Relaxation rate of a birth–death process with self-repressed production

A count n = 0, 1, 2, … rises by one at rate b(n) = n + 10/(n + 4) (division + self-repressed production) and falls by one at rate d(n) = 0.1n(n + 1) + 2 min(n, 1) (recombination with an excess partner + service). Bound the generator's gap Δ, with no cut-off on n.

Bounds are rounded outwards (lower ones down, upper ones up), and the constant B in Hardy's inequality is rounded up. Percentages come from the printed bounds.

For any observable f, the differences f(n+1) − f(n) decay under a tridiagonal matrix whose row n is −d(n), a(n) = b(n) + d(n+1), −b(n+1). Constants drop out, so its lowest level is Δ. A positive trial vector with successive ratios v(n) gives Chen's Barta-type bound Δ ≥ inf κ(n), κ = a(n) − d(n)/v(n−1) − b(n+1)v(n).
With v = 1, κ = (n³ + 5n² − 16n − 30)/[5(n + 4)(n + 5)] for n ≥ 1, and runs 1.7, −4/15, −17/105, −3/140, 5/36, 14/45, …. Its least value is at n = 1, and gives no bound.

From π(n+1)/π(n) = b(n)/d(n+1), the equilibrium π runs 0.061, 0.069, 0.080, 0.091, 0.101, 0.106, 0.105, 0.096, 0.083, 0.067, 0.050, 0.035, 0.023, 0.015, 0.0086, 0.0048, 0.0026, …, with median 5. Hardy's inequality gives Δ ≥ 1/(4B), where B is the largest product of a tail's probability and the resistance Σ1/(πb) between it and the median. From the unrounded π, the largest on each side are 0.130 × 12.6 for n ≤ 1 and 0.291 × 4.22 for n ≥ 8. So Δ ≥ 1/(4 × 1.64) ≥ 0.152.

To force κ ≥ x, take p(n) = b(n+1)v(n) from the pivots p(n) = a(n) − x − b(n)d(n)/p(n−1):
n | b | d | a | p at x = 0.44, rounded down | at 0.45, up
0 | 2.5 | 0 | 4.7 | 4.26 | 4.25
1 | 3 | 2.2 | 5.6 | 3.61 | 3.598
2 | 11/3 | 2.6 | 103/15 | 3.785 | 3.768
3 | 31/7 | 3.2 | 59/7 | 4.244 | 4.218
4 | 5.25 | 4 | 10.25 | 4.861 | 4.822
5 | 55/9 | 5 | 554/45 | 5.585 | 5.525
6 | 7 | 6.2 | 14.6 | 6.389 | 6.295
7 | 87/11 | 7.6 | 941/55 | 7.26 | 7.111
8 | 53/6 | 9.2 | 119/6 | 8.199 | 7.956
9 | 127/13 | 11 | 296/13 | 9.222 | 8.813
10 | 75/7 | 13 | 907/35 | 10.37 | 9.66
11 | 35/3 | 15.2 | 439/15 | 11.72 | 10.46
12 | 12.625 | 17.6 | 32.825 | 13.42 | 11.14
13 | 231/17 | 20.2 | 622/17 | 15.69 | 11.5
14 | 131/9 | 23 | 365/9 | – | 11
15 | 295/19 | 26 | 4249/95 | – | 7.578
16 | 16.5 | 29.2 | 49.1 | – | −14.92
As p(13) ≥ b(14), continue with v = 1. Then κ(14 + j) − 0.44 ≥ (5j³ + 224j² + 3153j + 13588)/[25(j + 18)(j + 19)] ≥ 0, so Δ ≥ 0.44. The pivot −14.92 shows that a finite block has a level at or below 0.45, so Δ ≤ 0.45.

The same two tests, with x optimized:
pivots kept | tail v | Δ ≥ | Δ ≤ | width over the best upper bound | seconds
3 | 1 | none | 1.63 | – | 0.1
7 | 1 | 0.222 | 0.663 | 98% | 0.1
10 | 1 | 0.390 | 0.513 | 27% | 0.1
14 | 1 | 0.4439 | 0.4564 | 2.8% | 0.1
17 | 1 | 0.44742 | 0.4490 | 0.35% | 0.1
21 | 1 | 0.447757 | 0.447810 | 0.012% | 0.1
24 | 1 | 0.447765 | 0.447769 | <0.001% | 0.1

So 0.447765 ≤ Δ ≤ 0.447769, a width of under 0.001% of the upper bound. Hardy reaches 34% of that bound. The test function n has ⟨b⟩/Var n ≈ 6.84/12.2, about 1.25 times that bound (uncertified).